Second-order bounds on the double occupancy of H in HPSe

HPSe lies in the yz plane, with z pointing from P to Se and H on the +y side. It has P–H = 1.45 Å, P–Se = 2.09 Å and ∠HPSe = 101°. Ĥ is the Coulomb Hamiltonian of 12 electrons (38 more are frozen) in 9 orbitals: 15a′² 16a′² 17a′² 18a′² 6a″² 19a′² of Hartree–Fock (RHF) in cc-pVDZ, and the 3 virtual combinations closest to the STO-3G space. Its rounded integrals define a finite-basis problem, not the continuum one. Energies are in Eh, with totals counted from E(RHF) = −2741.115 Eh. The Fock levels are 15a′ −0.955 (59% on Se), 16a′ −0.741 (44% on P), 17a′ −0.515 (44% on P), 18a′ −0.428 (53% on P), 6a″ −0.380 (62% on Se), 19a′ −0.332 (80% on Se), 7a″ 0.049 (62% on P), 20a′ 0.295 (56% on P) and 21a′ 0.392 (54% on P). Percentages are uncertified weights of orbitals on atoms and, below, of vectors in excitations i → a of the RHF determinant (only the largest are listed).

ψ is the lowest of 1316 ¹A′ states (in Cs), and A is the double occupancy of H, n↑n↓ in its atomic 1s orbital. Operators are projected on these states. Atomic orbitals are the valence STO-3G functions, projected on the active orbitals and Löwdin-orthogonalized. Enclose ⟨A⟩ in ψ with a width quadratic in the error of the trial states φ: the normalized Møller–Plesset wavefunctions through a given order. A sharp floor under the second level may be used. Bounds are rounded outwards. Widths are taken from the printed bounds; other table entries, intermediate steps and diagnostics use unrounded values.

As exceptions, shares of the width and ratios quoted in the text come from the printed numbers. The bound s on the sine of φ's angle to ψ is rounded up.

On the ¹A′ states, verified factorizations give A₋ = 0 ≤ A ≤ A₊ = 1. The second ¹A′ level (78% 6a″ → 7a″), rounded down, is β = 0.170. A verified Cholesky factorization of Ĥ − β plus a rank-one term proves that only ψ lies below it (this step needs the whole matrix, and is not timed below). Let E and a be the means in φ, r = (Ĥ − E)φ, σ = ‖r‖ and f = (A − a)φ. By Temple and Eckart, the sine of φ's angle to ψ is at most s = σ/√(σ² + (β − E)²).

For x ⊥ φ, subtracting [Ĥ, |x⟩⟨φ| − |φ⟩⟨x|] from A leaves ⟨A⟩ unchanged since ψ is an eigenstate (the hypervirial theorem). In φ, the mean becomes a′ = a − 2⟨r, x⟩ and the spread ρ = ‖f − Kx‖, where K is Ĥ − E projected off φ. Splitting ψ along and across φ then puts ⟨A⟩ between a′ ∓ 2sρ + s²(A∓ − a′ ∓ 2σ‖x‖), and solving Kx ≈ f removes the term linear in s.

Order 4 has E = −0.0716 and σ = 0.01059, so s = 0.01059/√(0.01059² + 0.2416²) ≈ 0.0438. It has a = 0.26254, ‖f‖ = 0.4400 and ⟨r, f⟩ = 0.000769. On f, K has mean 0.88555 and root mean square 0.93696, so the best multiple is x = (0.88555/0.93696²) f = 1.01 f, with ρ = 0.4400×√(1 − (0.88555/0.93696)²) ≈ 0.144. With x minimizing ρ among m vectors f, Kf, …:
m | ms | ρ | ‖x‖ | a′ | 2sρ | lower | upper
0 | – | 0.440 | 0 | 0.26254 | 0.0385 | 0.223 | 0.303
1 | 9 | 0.144 | 0.444 | 0.26099 | 0.0126 | 0.247 | 0.276
2 | 30 | 0.0432 | 0.548 | 0.26096 | 0.00379 | 0.2566 | 0.2662
4 | 54 | 0.0162 | 0.566 | 0.26104 | 0.00142 | 0.2590 | 0.2640
8 | 79 | 0.00282 | 0.572 | 0.26109 | 0.000247 | 0.2603 | 0.2628
16 | 120 | 8.86×10⁻⁵ | 0.573 | 0.26112 | 7.76×10⁻⁶ | 0.2605 | 0.2626

At m = 16 the bounds are 0.26112 − 7.76×10⁻⁶ − 0.00192×(0.261 + 0.012) and 0.26112 + 7.76×10⁻⁶ + 0.00192×(0.739 + 0.012). The two terms in ρ are then 0.74% of the width, against 96% at m = 0. The last x is 36% 17a′ → 21a′, 19% 16a′ → 21a′ and 18% 19a′ → 21a′, and its largest contributions to a′ − a are −0.00026 (19a′ → 21a′), −0.00016 (17a′² → 21a′²) and −0.00011 (16a′ 17a′ → 21a′²).

Diagonalization gives 0.261109, from which these errors are counted. Each row uses the first m within 15% of its best width (before clipping to A's range), and the last column divides its width by 0.0483, the distance from RHF's 0.3094 to the uncertified true 0.2611 (A₋ or A₊ marks a bound no better than that):
φ | dimension | σ | s | error of a | of the last a′ | width at m = 0 | m used | lower | upper | relative width
RHF | 1 | 0.277 | 0.852 | 0.048 | −0.0036 | 1.0 | 4 | A₋ | A₊ | 21
order 1 | 106 | 0.0995 | 0.394 | 0.017 | 0.00044 | 0.75 | 8 | 0.19 | 0.40 | 4.3
order 2 | 891 | 0.0425 | 0.175 | 0.0070 | 0.00014 | 0.35 | 8 | 0.250 | 0.287 | 0.77
order 3 | 1316 | 0.0205 | 0.0848 | 0.0032 | 4.4×10⁻⁵ | 0.17 | 8 | 0.2585 | 0.2671 | 0.18
order 4 | 1316 | 0.0106 | 0.0438 | 0.0014 | 1.3×10⁻⁵ | 0.080 | 16 | 0.2605 | 0.2626 | 0.043
order 6 | 1316 | 0.00345 | 0.0143 | 0.00023 | 1.1×10⁻⁶ | 0.027 | 16 | 0.26105 | 0.26127 | 0.0046
order 8 | 1316 | 0.00136 | 0.00561 | 3.5×10⁻⁵ | 4.9×10⁻⁸ | 0.0099 | 16 | 0.261099 | 0.261134 | 0.00072

From order 1 to order 8, s falls 70-fold, the plain width 76-fold and the corrected one 6000-fold. The RHF value, 0.3093793, is first excluded by order 2, and order 8 proves that correlation in this space lowers ⟨A⟩ by 0.048245 to 0.048281.

Changing P–Se from 2.09 Å, with new orbitals, order 8 gives:
P–Se | RHF | range | s | m | ρ | a′ | lower | upper
1.80 Å | 0.332 | [0, 1] | 0.0012 | 16 | 3.1×10⁻⁵ | 0.2831361 | 0.2831356 | 0.2831372
2.40 Å | 0.296 | [0, 1] | 0.035 | 16 | 0.00014 | 0.2503 | 0.2499 | 0.2512
2.80 Å | 0.287 | [0, 1] | 0.23 | 8 | 0.0080 | 0.248 | 0.231 | 0.291
3.30 Å | 0.29 | [0, 1] | 0.86 | 2 | 0.039 | 0.24 | A₋ | 0.89

So ⟨A⟩ falls at each step up to 2.40 Å.